First hole band in a continuum model of WSe₂/MoSe₂ at 3°

Take a moiré period of 6.3 nm and a mass of 0.43 mₑ, rounded so that a wave p = (h, j), in reciprocal vectors 60° apart, costs 118|p|² = 118(h² + hj + j²) meV. Summing over g = (1, 0), (−1, 1), (0, −1), and with illustrative couplings, one valley's holes see −16 Σ cos(g·r + 45°). K is (1/3, 1/3). With bands E₁(k) ≤ E₂(k) ≤ …, bound the first one's width W and the gap Δ = min E₂ − max E₁.

Bounds not marked as approximate are rounded outwards (lower ones down, upper ones up), scaled squared distances up and margins down. Percentages and bounds on W and Δ come from the printed numbers.

The potential is at least −34, so H ≥ 118|p|² − 34. Using that on the waves beyond a cutoff, in the Schur complement, gives a lower matrix to set against Ritz's. At Γ and ±K, combine each wave with its turns by 120°, which takes (1, 0) to (−1, 1), and by 240°, weighted by 1, ωᵐ and ω²ᵐ, with ω = exp(2πi/3). H conserves this rotation index m, and the waves with |p|² ≤ 1/3 give these small matrices:

k | m | diagonal entry | lowest level ≤ | with more waves
Γ | 0 | 0 | 0 | [−3.0, −2.9]
Γ | 1 | – | – | [109.4, 109.5]
Γ | 2 | – | – | [109.4, 109.5]
K | 0 | 118/3 − 16 cos 45° ≈ 28.02 | 28.1 | [26.5, 26.6]
K | 1 | 118/3 − 16 cos 165° ≈ 54.79 | 54.8 | [52.0, 52.1]
K | 2 | 118/3 − 16 cos 285° ≈ 35.19 | 35.2 | [34.5, 34.6]

Time reversal gives −K the levels of K, with m = 1 and 2 exchanged. In the whole zone |k| ≤ 1/√3, and one lower matrix serves for all levels below 104 if the omitted waves lie higher:

waves | omitted waves at least | upper − lower for E₁ and E₂ at the corners
13 | 118(√4 − 1/√3)² − 34 ≈ 205 | up to about 0.66
19 | 118(√7 − 1/√3)² − 34 ≈ 471 | up to about 0.0020

The symmetry k → −k, the rotations and a mirror with complex conjugation leave 1/12 of the zone, a triangle with corners Γ = (0, 0), M = (1/2, 0) and K = (1/3, 1/3). Cut it into cells, and let μ ≤ E₁ be the lower matrix's least eigenvalue. For any point c, μ − 118|k − c|² is concave in k, so its least value at the corners bounds the whole cell. With rounded entries, four triangles give E₁ ≥ −3.1:

corners | μ there | c | 118 × squared distance to c | least difference
Γ, (1/4, 0), (1/12, 1/12) | −3.0, 4.0, −0.7 | (0.01, 0) | 0.1, 6.8, 2.2 | −3.1
(1/12, 1/12), (1/4, 0), (1/6, 1/6) | −0.7, 4.0, 6.3 | (1/12, 1/12) | 0, 2.5, 2.5 | −0.7
(1/6, 1/6), M, K | 6.3, 19.8, 26.5 | (1/6, 1/6) | 0, 9.9, 9.9 | 6.3
(1/4, 0), M, (1/6, 1/6) | 4.0, 19.8, 6.3 | (0.25, 0.01) | 0.1, 7.1, 2.2 | 3.9

From above, freeze each cell's lowest state at its centre. Its energy is convex in k, so the corners prove E₁ ≤ 31.3:

corners | frozen state's energy there
Γ, M, (1/6, 1/6) | −2.3, 25.3, 6.5
(1/6, 1/6), (1/3, 1/12), (1/4, 1/4) | 6.6, 13.2, 17.6
(1/4, 1/4), (1/3, 1/12), K | 17.6, 13.7, 31.3
(1/3, 1/12), M, K | 15.1, 21.4, 30.3

E₂ is bounded from below like E₁, after adding to the lower matrix a large multiple of the projector on the centre's lowest state, which has rank one. Conversely, E₁ ≤ −2.9480 at Γ, E₁ ≥ 26.5280 at K and E₂ ≤ 33.0525 at M, so Δ ≤ 6.5245 and W ≥ 29.4760. The slack is the distance to that, as a share of it. Now bisect the worst cell repeatedly, each half keeping its parent's bound if that is better. Here the corner values and distances aren't rounded.

triangles, at most | min E₁ ≥ | max E₁ ≤ | min E₂ ≥ | W ≤ | slack | time
4 | −3.0 | 31.3 | 28.6 | 34.3 | 16% | 0.1 s
16 | −2.96 | 26.83 | 32.41 | 29.79 | 1.1% | 0.3 s
64 | −2.9531 | 26.5295 | 33.0512 | 29.4826 | 0.022% | 0.99 s

So 29.4760 ≤ W ≤ 29.4826 and 6.5217 ≤ Δ ≤ 6.5245 meV. The band is isolated, with Δ/W ≥ 0.22, and has m = 0, 0 and 0 at Γ, K and −K.

As the amplitude varies from its 16 meV, these are the lowest state's m and the least margin by which it lies below the next:

amplitude | Γ | K | −K
2 | 0, by 116 | 0, by 0.91 | 0, by 0.91
6 | 0, by 112 | 0, by 2.8 | 0, by 2.8
20 | 0, by 102 | 0, by 10 | 0, by 10
60 | 0, by 95 | 0, by 36 | 0, by 36